Self-gravitating matter in 2D: 14 fermions (8 up, 6 down)

In the 2D continuum, with ħ = G = m = 1, 14 fermions (8 up, 6 down) have H = Σ pᵢ²/2 − Σ 1/rᵢⱼ, with 91 pairs. Bound the lowest energy E at zero total momentum.

Final and intermediate bounds are rounded outwards (lower ones down, upper ones up). Gaps come from the printed bounds.

1. Pairs. Since Σ pᵢ² = Σ (pᵢ − pⱼ)²/14, H is 1/7 of a sum over pairs of −∇² − 7/r, whose lowest even and odd levels are −49 and −49/9. Ignoring the Pauli principle, E ≥ −13·49 = −637.
The swaps of internal states sum to at least the total content (column − row) of the Young diagram with rows 8, 6, which is 28 + 9 = 37. So on average at least 64 pairs are odd in space, and E ≥ −(1/7)(27·49 + 64·(49/9)) = −2149/9 ≥ −238.78.

2. Each particle as a nucleus. Following Lévy-Leblond, H = Σᵢ Σⱼ (pⱼ²/26 − 1/(2rᵢⱼ)) over j ≠ i. For each i the other 13 are independent fermions with levels −13/(8n²), where n = 1/2, 3/2, 5/2, … has 1, 3, 5, … orbitals.
For 14 choices of i they fill the shells as 2, 6, 5, and Σ 1/n² = 2/(1/4) + 6/(9/4) + 5/(25/4) = 172/15.
So E ≥ −(13/8)·(14·(172/15)) = −3913/15 ≥ −260.87.

3. A determinant. Fill the unit oscillator's orbitals, labelled by right and left circular quanta: (0,0) (1,0) (0,1) (2,0) (1,1) (0,2) (2,1) (1,2) for spin up; (0,0) (1,0) (0,1) (2,0) (1,1) (0,2) for spin down. The pair distribution follows from the form factors ⟨a|e^(ik·r)|b⟩, quoted without e^(−x/2), where x = k²/2. Each mode contributes the Laguerre polynomial Lₙ(y) on the diagonal, and the squared modulus (m!/n!)y^(n−m)[Lₘ^(n−m)(y)]² between m < n quanta, with y = x/2.
The diagonal form factors sum to 14 − 11x + 9x²/4 − x³/8, whose square is 196 − 308x + 184x² − 53x³ + 125x⁴/16 − 9x⁵/16 + x⁶/64.
Exchange removes the sum of all squared moduli, 8 + 11x²/2 − 2x³ + 29x⁴/32 − 5x⁵/32 + x⁶/64 (spin up) and 6 + 4x² − x³ + x⁴/4 (spin down).
Halving the rest, Σ⟨e^(ik·rᵢⱼ)⟩ = (91 − 154x + 349x²/4 − 25x³ + 213x⁴/64 − 13x⁵/64)e^(−x). By Fourier transformation, xʲe^(−x) adds to ⟨rˢ⟩ the Gaussian's value times (−s/2)(1 − s/2)…(j − 1 − s/2).
In Σ⟨1/rᵢⱼ⟩ the powers of x count as 1, 1/2, 3/4, 15/8, … times √(π/2), which gives (91 − 77 + 1047/16 − 375/8 + 22365/1024 − 12285/2048)·√(π/2) ≥ 60.666.
No particle can lose a quantum, so the centre of mass is in its ground state, and the relative motion has the oscillator energy 22 + 13 = 35, half of it kinetic.
The best dilation gives E ≤ −60.666²/70 ≤ −52.57. Jensen's inequality with Σ⟨rᵢⱼ²⟩ = 490 would have given only −91³/(490·70) = −21.97.

Result: −238.78 ≤ E ≤ −52.57. Relative to the trial state's total binding, 52.57, the gaps are 1112% (pairs), 354% (even and odd pairs) and 396% (Lévy-Leblond). As bosons in one Gaussian, the 14 would reach −(91·√(π/2))²/26 ≤ −500.29, so the Pauli principle costs at least 261.51.

Second case. With ħ = G = m = 1, 14 fermions (7 up, 7 down) have H = Σ pᵢ²/2 − Σ 1/rᵢⱼ, with 91 pairs.

1. Pairs. Since Σ pᵢ² = Σ (pᵢ − pⱼ)²/14, H is 1/7 of a sum over pairs of −∇² − 7/r, whose lowest even and odd levels are −49 and −49/9. Ignoring the Pauli principle, E ≥ −13·49 = −637.
The swaps of internal states sum to at least the total content (column − row) of the Young diagram with rows 7, 7, which is 21 + 14 = 35. So on average at least 63 pairs are odd in space, and E ≥ −(1/7)(28·49 + 63·(49/9)) = −245.

2. Each particle as a nucleus. As in the last case.

3. A determinant. Fill the unit oscillator's orbitals, labelled by right and left circular quanta: (0,0) (1,0) (0,1) (2,0) (1,1) (0,2) (2,1) for both spins.
The diagonal form factors sum to 14 − 11x + 9x²/4 − x³/8, whose square is 196 − 308x + 184x² − 53x³ + 125x⁴/16 − 9x⁵/16 + x⁶/64.
Exchange removes the sum of all squared moduli, 7 + 15x²/4 − x³/2 + 13x⁴/64 − x⁵/64 + x⁶/256 (each spin).
Halving the rest, Σ⟨e^(ik·rᵢⱼ)⟩ = (91 − 154x + 353x²/4 − 26x³ + 237x⁴/64 − 17x⁵/64 + x⁶/256)e^(−x).
In Σ⟨1/rᵢⱼ⟩ the powers of x count as 1, 1/2, 3/4, 15/8, … times √(π/2), which gives (91 − 77 + 1059/16 − 195/4 + 24885/1024 − 16065/2048 + 10395/16384)·√(π/2) ≥ 60.822.
No particle can lose a quantum, so the centre of mass is in its ground state, and the relative motion has the oscillator energy 22 + 13 = 35, half of it kinetic.
The best dilation gives E ≤ −60.822²/70 ≤ −52.84. Jensen's inequality with Σ⟨rᵢⱼ²⟩ = 490 would have given only −91³/(490·70) = −21.97.

Result: −245 ≤ E ≤ −52.84. Relative to the trial state's total binding, 52.84, the gaps are 1106% (pairs), 364% (even and odd pairs) and 394% (Lévy-Leblond). As bosons in one Gaussian, the 14 would reach −(91·√(π/2))²/26 ≤ −500.29, so the Pauli principle costs at least 255.29.

Third case. With ħ = G = m = 1, 14 fermions with 5, 5 and 4 in three internal states have H = Σ pᵢ²/2 − Σ 1/rᵢⱼ, with 91 pairs.

1. Pairs. Since Σ pᵢ² = Σ (pᵢ − pⱼ)²/14, H is 1/7 of a sum over pairs of −∇² − 7/r, whose lowest even and odd levels are −49 and −49/9. Ignoring the Pauli principle, E ≥ −13·49 = −637.
The swaps of internal states sum to at least the total content (column − row) of the Young diagram with rows 5, 5, 4, which is 10 + 5 − 2 = 13. So on average at least 52 pairs are odd in space, and E ≥ −(1/7)(39·49 + 52·(49/9)) = −2821/9 ≥ −313.45.

2. Each particle as a nucleus. Following Lévy-Leblond, H = Σᵢ Σⱼ (pⱼ²/26 − 1/(2rᵢⱼ)) over j ≠ i. For each i the other 13 are independent fermions with levels −13/(8n²), where n = 1/2, 3/2, 5/2, … has 1, 3, 5, … orbitals.
For ten choices of i they fill the shells as 3, 9, 1, and Σ 1/n² = 3/(1/4) + 9/(9/4) + 1/(25/4) = 16.16.
For four choices of i they fill the shells as 3, 8, 2, and Σ 1/n² = 3/(1/4) + 8/(9/4) + 2/(25/4) = 3572/225.
So E ≥ −(13/8)·(10·16.16 + 4·(3572/225)) = −82303/225 ≥ −365.80.

3. A determinant. Fill the unit oscillator's orbitals, labelled by right and left circular quanta: (0,0) (1,0) (0,1) (2,0) (1,1) for two internal states; (0,0) (1,0) (0,1) (1,1) for one internal state. The squared form factors between different orbitals are x/2 for (0,0)(1,0), (0,0)(0,1); x²/8 for (0,0)(2,0); x²/4 for (0,0)(1,1), (1,0)(0,1); x − x²/2 + x³/16 for (1,0)(2,0); x/2 − x²/2 + x³/8 for (1,0)(1,1), (0,1)(1,1); x³/16 for (0,1)(2,0); x²/2 − x³/4 + x⁴/32 for (2,0)(1,1).
The diagonal form factors sum to 14 − 8x + x², whose square is 196 − 224x + 92x² − 16x³ + x⁴.
Exchange removes the sum of all squared moduli, 5 + 5x²/2 − x³/2 + 9x⁴/64 (each of two internal states) and 4 + x² + x⁴/16 (one internal state).
Halving the rest, Σ⟨e^(ik·rᵢⱼ)⟩ = (91 − 112x + 43x² − 15x³/2 + 21x⁴/64)e^(−x).
In Σ⟨1/rᵢⱼ⟩ the powers of x count as 1, 1/2, 3/4, 15/8, … times √(π/2), which gives (91 − 56 + 129/4 − 225/16 + 2205/1024)·√(π/2) ≥ 69.359.
No particle can lose a quantum, so the centre of mass is in its ground state, and the relative motion has the oscillator energy 16 + 13 = 29, half of it kinetic.
The best dilation gives E ≤ −69.359²/58 ≤ −82.94. Jensen's inequality with Σ⟨rᵢⱼ²⟩ = 406 would have given only −91³/(406·58) ≤ −32.00.

Result: −313.45 ≤ E ≤ −82.94. Relative to the trial state's total binding, 82.94, the gaps are 668% (pairs), 278% (even and odd pairs) and 341% (Lévy-Leblond). As bosons in one Gaussian, the 14 would reach −(91·√(π/2))²/26 ≤ −500.29, so the Pauli principle costs at least 186.84.